Boundary terms in a cluster bound for the Hubbard model on a chain with triangles, four-rings and four sites per cell at n = 1

Spin-½ electrons move on an infinite one-dimensional lattice with sites A, B, C and D in each cell. Each cell's bonds, with the far end's cell offset in brackets, are of five types:
  α: A–B, A–D
  β: A–C
  γ: B–C, C–D
  δ: A–A(1)
  ζ: D–B(1)
Coordination numbers are 5 for A, and 3 for B, C and D.

  H = −Σ_bonds t T_ij + Σ_sites U d_i,

with T_ij = Σ_σ (c†_iσ c_jσ + h.c.), n_i = n_i↑ + n_i↓ and d_i = n_i↑ n_i↓. Here t = 1 and U = 2. There is n = 1 electron per site, and e is the ground-state energy per site.

Take the clusters I = A0 C0 D0 B1 and II = A0 D0 A1 B1, with sites numbered 1 to 4 in that order. Sites are named by position, so B1 is site B of cell 1. Which equalities between the means of equivalent operators raise their lower bound on e most, starting from equal weights?

Bounds are rounded outwards (lower ones down, upper ones up). Gaps and percentages come from the printed numbers.

Averaging a ground state over the lattice's symmetries keeps its energy and gives equivalent terms equal means. The equivalent sites are B ~ D. So if a cluster operator h has the same total coefficient, for each type of term, as one cell of H − μ Σ n_i, then 4e − 4μ = ⟨h⟩, which is at least the lowest level λ of h over all sectors of particle number and Sᶻ. Each bound has its own best μ, and a cluster's means refer to a mixture of the lowest states of h with the right density. Cluster I has the bonds α 13, β 12, γ 23, ζ 34. Cluster II has the bonds α 12 34, δ 13, ζ 24. Equal weights on all their symmetric copies give
  h on I = −(T_12 + T_13) − 2 T_23 − (2/3) T_34 + d_1 + (4/3)(d_3 + d_4) + 2 d_2 − μ[0.5 n_1 + (2/3)(n_3 + n_4) + n_2],
  h on II = −0.5(T_12 + T_34) − T_13 − (1/3) T_24 + 0.5(d_1 + d_3) + (2/3)(d_2 + d_4) − μ[0.25(n_1 + n_3) + (1/3)(n_2 + n_4)],
and, adding the two λ, e ≥ −1.6311 at μ ≈ 1.65. The largest sector has 36 states. Some of the means that should agree are (uncertified)
  d_1 in I 0.100, d_1 in II 0.215;
  d_3 in I 0.173, d_4 in I 0.443, d_2 in II 0.104;
  T_13 in I 0.558, T_12 in II 0.322;
  T_34 in I 1.088, T_24 in II 1.206;
  n_1 in I 0.817, n_1 in II 1.003;
  n_3 in I 0.904, n_4 in I 1.419, n_2 in II 1.022.

Upper bounds come from trial states. Uncorrelated sites, filled at random so as to minimize just the on-site terms, have energy 0. A Hartree–Fock state with no appreciable local spins and about equal densities on equivalent sites gives e ≤ −1.0527. Matrix-product states of bond dimension 16, 40 and 100 give e ≤ −1.0490, −1.0928 and −1.1028. A gap is the distance from a lower bound to −1.1028, relative to the energy 1.1028 gained over the uncorrelated sites.

If operators F and G are equivalent in the lattice, a multiple of F − G may be added to h, and the best one forces ⟨F⟩ = ⟨G⟩. Below, operators are averaged over the permutations generated by (1 3)(2 4) in II. We write S_i for the spin at i, X_ij = Σ_σ (c†_iσ c_jσ + h.c.) n_i,−σ and Y_ij = Σ_σ (c†_iσ c_jσ + h.c.)(n_i,−σ − n_j,−σ)². For the five types of operator whose means disagree most, among simple ones on up to three orbitals, imposing just the most violated relation gives
  X_23 in II − X_41 in I, with mean 1.248: e ≥ −1.5974;
  T_14 in II − T_14 in I, with mean 1.216: e ≥ −1.5989;
  n_2 T_14 in II − n_3 T_14 in I, with mean 1.085: e ≥ −1.6046;
  Y_14 in II − Y_14 in I, with mean 0.947: e ≥ −1.5963;
  n_4 T_13 in I − n_2 T_34 in II, with mean 0.759: e ≥ −1.6179.
Each step below makes such trials and keeps the best, reoptimizing all coefficients. An arrow is a translation, and ~ another symmetry.
step | F | G | their sites | ⟨F⟩, ⟨G⟩ before | both after | lower bound | its rise as a share of the starting gap
1 | Y_14 in II | Y_14 in I | A0 B1 → A0 B1 | −0.008, −0.955 | −0.251 | −1.5963 | 6.6%
2 | n_1 n_2 in II | n_1 n_3 in I | A0 D0 → A0 D0 | 1.507, 0.323 | 1.017 | −1.5700 | 5.0%
3 | X_23 in II | X_41 in I | D0 A1 ~ B1 A0 | 0.187, −0.334 | 0.114 | −1.5563 | 2.6%
4 | Y_24 in II | Y_34 in I | D0 B1 → D0 B1 | 1.264, 0.355 | 0.381 | −1.5476 | 1.6%
5 | S_1·S_4 in II | S_1·S_4 in I | A0 B1 → A0 B1 | 0.054, −0.576 | 0.055 | −1.5417 | 1.1%
6 | n_4 d_3 in I | n_3 d_4 in I | B1 D0 ~ D0 B1 | 0.164, 0.012 | 0.177 | −1.5278 | 2.6%
7 | n_4 in I | n_3 in I | B1 ~ D0 | 1.145, 0.924 | 1.009 | −1.5070 | 3.9%
8 | n_2 d_1 in II | n_3 d_1 in I | D0 A0 → D0 A0 | 0.222, 0.107 | 0.209 | −1.4941 | 2.4%
9 | n_2 n_4 in II | n_3 n_4 in I | D0 B1 → D0 B1 | 1.134, 0.910 | 1.027 | −1.4880 | 1.2%
10 | n_4 d_3 in I | n_2 d_4 in II | B1 D0 ~ D0 B1 | 0.200, 0.096 | 0.170 | −1.4784 | 1.8%
11 | X_34 in I | X_43 in I | D0 B1 ~ B1 D0 | 0.482, 0.346 | 0.447 | −1.4703 | 1.5%
12 | T_14 in II | T_14 in I | A0 B1 → A0 B1 | −0.157, −0.444 | −0.161 | −1.4643 | 1.1%
13 | T_12 in II | T_13 in I | A0 D0 → A0 D0 | 0.645, 0.516 | 0.576 | −1.4633 | 0.2%
14 | n_1 n_2 n_4 in II | n_1 n_3 n_4 in I | A0 D0 B1 → A0 D0 B1 | 0.997, 0.834 | 1.026 | −1.4624 | 0.2%
15 | d_3 in I | d_2 in II | D0 → D0 | 0.221, 0.164 | 0.210 | −1.4614 | 0.2%

At step 7 the largest mismatch, 0.273 between n_1 n_4 in I and n_1 n_4 in II, would have gained 0.0117, against 0.0208 for the one kept. Steps 1, 2, 3, 4, 5, 6, 8, 9, 10, 11, 12 and 14 bring in operators that h did not contain. Rounded to three decimals, which removes step 2, the final certificate, at μ = 1.526, adds to h
  0.012(Y_14 in II − Y_14 in I) + 0.166(X_23 in II − X_41 in I) + 0.081(Y_24 in II − Y_34 in I) + 0.007(S_1·S_4 in II − S_1·S_4 in I) + 1.051(n_4 d_3 in I − n_3 d_4 in I) + 1.152(n_4 in I − n_3 in I) + 0.738(n_2 d_1 in II − n_3 d_1 in I) + 0.378(n_2 n_4 in II − n_3 n_4 in I) + 0.674(n_4 d_3 in I − n_2 d_4 in II) + 0.43(X_34 in I − X_43 in I) + 0.167(T_14 in II − T_14 in I) + 0.071(T_12 in II − T_13 in I) + 0.028(n_1 n_2 n_4 in II − n_1 n_3 n_4 in I) + 0.132(d_3 in I − d_2 in II).
With 0, 1, 2, … electrons the lowest levels are about 0.00, −4.52, −8.43, −8.537, −8.537, −8.537, −8.537, −7.10, −4.71 on I; 0.00, −1.58, −2.98, −3.413, −3.413, −3.412, −3.412, −1.67, 0.50 on II. The proved minima give e ≥ [−8.5375 − 3.4133 + 1.526 × 4]/4 = −1.4617. A separate certificate, not shown, has less rounded coefficients, and its own minima over all particle numbers give −1.4614.

Optimizing the weights of H's terms imposes 8 relations and gives −1.5488. Whole families, with P_ij = c†_i↑ c†_i↓ c_j↓ c_j↑ + h.c., S_ij = ½ c†_i σ c_j + h.c. (σ being the Pauli matrices) and R_kij = c†_k↑ c†_k↓ (c_i↓ c_j↑ + c_j↓ c_i↑) + h.c., add to that:
family | more relations | lower bound | share of that gap closed
+ T_ij | 1 | −1.4680 | 18%
+ X_ij | 6 | −1.4698 | 18%
+ n_k T_ij | 3 | −1.4785 | 16%
+ Y_ij | 3 | −1.4866 | 14%
+ S_k·S_ij | 3 | −1.4871 | 14%
+ d_k T_ij | 3 | −1.5002 | 11%
+ n_k S_i·S_j | 3 | −1.5016 | 11%
+ S_i·S_j | 3 | −1.5049 | 10%
+ d_k S_i·S_j | 3 | −1.5111 | 8.5%
+ R_kij | 3 | −1.5134 | 7.9%
+ P_ij | 3 | −1.5257 | 5.2%
+ n_i n_j | 3 | −1.5279 | 4.7%
+ n_i d_j | 6 | −1.5282 | 4.6%
+ d_i d_j | 3 | −1.5398 | 2.0%
+ n_k n_i n_j | 1 | −1.5398 | 2.0%
+ the families on up to two orbitals together | 28 | −1.4498 | 22%
+ the families on up to three orbitals together | 47 | −1.4483 | 23%
The first eight families' largest mismatches at the optimized weights are T_14 in II −0.085 against T_14 in I −1.402; X_23 in II 0.063 against X_41 in I −0.816; n_2 T_14 in II −0.245 against n_3 T_14 in I −1.643; Y_14 in II −0.040 against Y_14 in I −1.080; S_4·S_13 in I 0.409 against S_2·S_34 in II 0.004; d_2 T_14 in II −0.120 against d_3 T_14 in I −0.401; n_2 S_1·S_4 in II 0.027 against n_3 S_1·S_4 in I −0.322; S_1·S_4 in II 0.033 against S_1·S_4 in I −0.264.
The last row took 0.3 s from a warm start, and the 15 chosen relations reach 93% of its gain over their starting point.

The gap 0.3455 of the best bound splits among the terms of H by the difference of their uncertified means:
term | coefficient per site | mean in the bound | in the best trial state | part of the gap
d_i on A | 0.5 | 0.234 | 0.215 | −0.010
d_i on B and D | 1 | 0.208 | 0.228 | 0.020
d_i on C | 0.5 | 0.142 | 0.130 | −0.006
T_ij on α bonds | −0.5 | 0.552 | 0.452 | 0.050
T_ij on β bonds | −0.25 | 0.780 | 0.934 | −0.039
T_ij on γ bonds | −0.5 | 1.481 | 1.013 | 0.234
T_ij on δ bonds | −0.25 | 1.693 | 0.891 | 0.201
T_ij on ζ bonds | −0.25 | 0.840 | 1.256 | −0.104

Result: −1.4483 ≤ e ≤ −1.1028, a gap of 31%. The lower bound comes from adding the families on up to three orbitals together, by a separate certificate that is not shown. The best mean-field energy found, −1.0527, is too high by 0.0501 to 0.3956.